Casimir bounds for Ni₁₀ as a supertetrahedron

All 10 sites are Ni²⁺ (s = 1). H = Σ J Sᵢ·Sⱼ over 24 bonds (model values, cm⁻¹):
J = 20 on 1–5, 1–6, 1–7, 2–5, 2–8, 2–9, 3–6, 3–8, 3–10, 4–7, 4–9, 4–10
J = −4 on 5–6, 5–7, 5–8, 5–9, 6–7, 6–8, 6–10, 7–9, 7–10, 8–9, 8–10, 9–10
Bound E₀, the lowest of its 59,049 energies, by splitting H into solvable pieces.

Bounds are rounded outwards (lower ones down, upper ones up). Gaps, the slack and its shares come from the printed numbers.

If H is a sum of pieces, E₀ is at least the sum of their lowest eigenvalues. S(A) sums the spins on the sites A, so S(A)² = Σ s(s+1) + 2Σ Sᵢ·Sⱼ. Two such spins of sizes a and b, coupled to c (written a ⊗ b → c), have S(A)·S(B) = [c(c+1) − a(a+1) − b(b+1)]/2. Images are under the 24 symmetries generated by (2 3)(5 6)(9 10), (3 4)(6 7)(8 9) and (1 2)(6 8)(7 9).

Minimizing each bond, E₀ ≥ −12×20×1×(1 + 1) − 12×4×1×1 = −528. That would need S₁·S(5,6,7) = −3×2 = −6, below its minimum −4.

A star is a site with some of its neighbours. A linear program shares the couplings among stars:
  20 S₁·S(5,6,7) ≥ −20×1×(3 + 1) = −80; likewise S₂·S(5,8,9), S₃·S(6,8,10) and S₄·S(7,9,10)
  −4 S₅·S₆ ≥ −4×1×1 = −4; likewise S₅·S₇, S₅·S₈, S₅·S₉, S₆·S₇, S₆·S₈, S₆·S₁₀, S₇·S₉, S₇·S₁₀, S₈·S₉, S₈·S₁₀ and S₉·S₁₀
So E₀ ≥ −4×80 − 12×4 = −368. Triangles and tetrahedra such as S(1,5,6,7)² gain nothing. Bicliques such as S(5,10)·S(6,7,8,9) gain nothing.

Any state's mean energy bounds E₀ from above. A collinear state with 5…10 down satisfies every bond and gives −12×20 − 12×4 = −288. In a coupled state Sᵢ acts as gᵢS(A) (projection theorem), with g = 1 at first. Joining A to B adds the energy K times the product S(A)·S(B), where K = Σ J gᵢgⱼ over the bonds between them:
  Align S(2,4) to 2: g = 1/2.
  Align S(5,7) to 2: g = 1/2, inner bonds −4×1 = −4.
  Align S(6,8,10) to 3: g = 1/3, inner bonds −3×4×1 = −12.
  S₃ with S(6,8,10), 1 ⊗ 3 → 2: product (6 − 2 − 12)/2 = −4, K = 3×20×(1/3) = 20, energy −80; g scales by (2 − 4)/6 = −1/3 and 4/3.
  S(3,6,8,10) with S(5,7), 2 ⊗ 2 → 4: product (20 − 6 − 6)/2 = 4, K = −4×4×(4/9)×(1/2) = −32/9, energy −128/9; g scales by 1/2 and 1/2.
  S₁ with S(3,5,6,7,8,10), 1 ⊗ 4 → 3: product (12 − 2 − 20)/2 = −5, K = 2×20×(1/4) + 20×(2/9) = 130/9, energy −650/9; g scales by (2 − 5)/12 = −1/4 and 5/4.
  S(1,3,5,6,7,8,10) with S₉, 3 ⊗ 1 → 4: product (20 − 12 − 2)/2 = 3, K = −2×4×(5/16) − 2×4×(5/18) = −85/18, energy −85/6; g scales by (12 + 3)/20 = 3/4 and 1/4.
  S(1,3,5…10) with S(2,4), 4 ⊗ 2 → 2: product (6 − 20 − 6)/2 = −10, K = 2×20×(15/64)×(1/2) + 2×20×(5/24)×(1/2) + 2×20×(1/4)×(1/2) = 665/48, energy −3325/24.
So E₀ ≤ −4 − 12 − 80 − 128/9 − 650/9 − 85/6 − 3325/24 = −24131/72, with S = 2.

method | certified E₀ | relative gap to −352.36
24 bonds | ≥ −528.00 | 50%
+ 358 stars | ≥ −368.00 | 4.4%
+ 24 triangles and tetrahedra | ≥ −368.00 | 4.4%
+ 66 bicliques | ≥ −368.00 | 4.4%
+ mixtures of S(A)², S(B)², S(A)·S(B) (0.1 s) | ≥ −368.00 | 4.4%
SDP, ⟨O†O⟩ ≥ 0 for O linear in the spins (5 moments, <0.1 s) | ≥ −576.01 | 63%
SDP, O quadratic (69 moments, 0.1 s) | ≥ −354.16 | 0.51%
collinear | ≤ −288.00 | 18%
coupled | ≤ −335.15 | 4.9%
matrix-product state (70 multiplets kept, S = 2, 1 s) | ≤ −352.36 | 0

Uncertified ⟨Sᵢ·Sⱼ⟩, averaged over images, in the matrix-product state (coupled state in brackets): −1.282 (−1.212) on 1–5, 0.930 (0.925) on 5–6. The last split's slack, −352.36 + 368 = 15.64, divides among its pieces by how far their means in that state (from unrounded correlations) exceed their minima:
piece | mean | minimum | share with images
20 S₁·S(5,6,7) | −76.93 | −80 | 79%
−4 S₅·S₆ | −3.72 | −4 | 21%